Bounds on the charge gap of [5]radialene in the Pariser–Parr–Pople model

The molecule is C₁₀H₁₀, with the SMILES C=C1C(=C)C(=C)C(=C)C1=C. Its 10 carbons, numbered in that order, have one π orbital each, and the 10 bonds are 1–2–3–4, 5–6, 7–8, 9–10, 2–9, 3–5, 5–7 and 7–9. The Hamiltonian is H = −t Σ hᵢⱼ + U Σ nᵢ↑nᵢ↓ + Σ Vᵢⱼ(nᵢ − 1)(nⱼ − 1), where hᵢⱼ = Σσ (c†ᵢσ cⱼσ + h.c.) hops along a bond. Here t = 2.4 eV and U = 8 eV. The geometry is idealized as flat, with bonds of 1.4 Å, regular rings and radial bonds from the rings. The last sum has each pair of atoms once. At r Å apart, Vᵢⱼ is the screened form U/(2√(1 + 0.6117r²)) rounded to 0.01 eV, which at the shortest distances gives 2.70 eV at 1.40 Å, 1.97 eV at 2.265 Å and 1.82 eV at 2.495 Å.

E(N) is the lowest energy of this finite lattice model with N π electrons and any spin. We bound Δ = E(11) + E(9) − 2E(10), the model's ionization energy less its electron affinity.

Bounds are rounded outwards (lower ones down, upper ones up). Differences and percentages come from the printed numbers.

The Hückel levels are −5.794, −3.254 (twice), −1.145 (twice), 0.994, 1.770 (twice) and 5.029 (twice) eV, so 10 free electrons close a shell below a gap of 2.139 eV. The interaction alone is least for occupations such as 1111111110, 1111111111 and 2111111111, with 9, 10 and 11 electrons.

energy | N = 9 | N = 10 | N = 11 | second difference
free electrons | −28.039 | −29.184 | −28.190 | 2.139
least interaction energy | 0 | 0 | 8 | 8
best determinant found (upper bounds) | −17.836 | −15.998 | −9.849 | 4.311
Lanczos vector (upper bounds) | −19.729 | −18.394 | −11.849 | 5.210

The Lanczos vectors have spins 1/2, 0 and 1/2. To prove Δ > 0, lower bounds on E(9) and E(11) must add up to more than 2×(−18.394) = −36.788 eV. For each N we minimize ⟨H⟩ over moments for which ⟨A†B⟩ is a positive semidefinite matrix and ⟨A†(Σnᵢ − N)⟩ = 0, averaging over the 10 permutations of the atoms that preserve H, and verify the dual solution in interval arithmetic. For N = 9 and 11 every multiplet has a member with total Sᶻ = ½, so that is fixed too. Rung 0 draws A and B from 1, cᵢσ, nᵢ, nᵢ↑nᵢ↓, cᵢ↑cᵢ↓ and the spins Sᵢ, and each later rung adds a family, all together with adjoints, spin-rotated images and i ↔ j.

rung | added | most moments | seconds | E(9) ≥ | E(10) ≥ | E(11) ≥ | Δ ≥ | Δ ≤
0 | – | 85 | 0.3 | −28.560 | −29.184 | −20.724 | −12.496 | 26.790
1 | nᵢ↓cᵢ↑ on the 10 atoms | 119 | 0.2 | −22.480 | −20.382 | −14.497 | −0.189 | 9.186
2 | c†c and cc on all 45 pairs (the D, Q and G conditions) | 907 | 46 | −20.427 | −18.743 | −12.458 | 3.903 | 5.908
3 | Sᶻᵢcⱼ↑ + S⁻ᵢcⱼ↓ on the 10 bonds | 979 | 49 | −20.378 | −18.670 | −12.411 | 3.999 | 5.762
4 | nᵢcⱼ↑ on the 10 bonds | 1108 | 54 | −20.341 | −18.638 | −12.374 | 4.073 | 5.698
5 | c†ⱼ↓cᵢ↑cᵢ↓ on the 10 bonds | 1282 | 66 | −20.282 | −18.610 | −12.311 | 4.195 | 5.642
6 | Sᶻᵢcₖ↑ + S⁻ᵢcₖ↓ on the 15 pairs i, k two bonds apart | 1656 | 83 | −20.200 | −18.569 | −12.238 | 4.350 | 5.560

Rung 2 is the first to prove Δ > 0. By the last, 10 electrons are favoured over both 9 and 11 for every chemical potential between −18.394 + 20.200 = 1.806 and −12.238 + 18.394 = 6.156 eV. From rung 2 on, the interaction provably widens the free gap of 2.139 eV. Rung 6 shows that the determinants' 4.311 eV is too low. The last brackets on the three energies are 0.471, 0.175 and 0.389 eV wide, which makes that on Δ 1.210 eV wide, or 23% of the trial states' |Δ|.

Rung 6 gives these bounds when it is told less about the sector.

rung 6 with | E(9) ≥ | E(10) ≥ | E(11) ≥ | Δ ≥ | Δ ≤
no condition on Sᶻ | −20.313 | −18.569 | −12.352 | 4.123 | 5.560
only ⟨Σnᵢ⟩ = N | −20.314 | −18.569 | −12.353 | 4.121 | 5.560

These are some of the last rung's uncertified moments, with the symmetry-averaged trial states' in brackets.

moment | N = 9 | N = 10 | N = 11
⟨n₁⟩ | 0.866 (0.860) | 0.998 (0.998) | 1.129 (1.138)
⟨n₂⟩ | 0.934 (0.940) | 1.002 (1.002) | 1.071 (1.062)
Σ⟨nᵢ↑nᵢ↓⟩ | 1.060 (1.165) | 1.455 (1.487) | 2.070 (2.169)

For the plain Hubbard model on the same graph, in units of t, rung 6 gives:

model | E(9) | E(10) | E(11) | Δ ≥ | trial Δ | Δ ≤
Hubbard, U = 1t | [−9.908, −9.882] | [−9.908, −9.896] | [−8.966, −8.946] | 0.918 | 0.964 | 0.988
Hubbard, U = 2t | [−8.570, −8.466] | [−8.128, −8.084] | [−6.610, −6.525] | 0.988 | 1.177 | 1.265
Hubbard, U = 4t | [−6.839, −6.556] | [−5.684, −5.585] | [−2.842, −2.603] | 1.489 | 2.011 | 2.209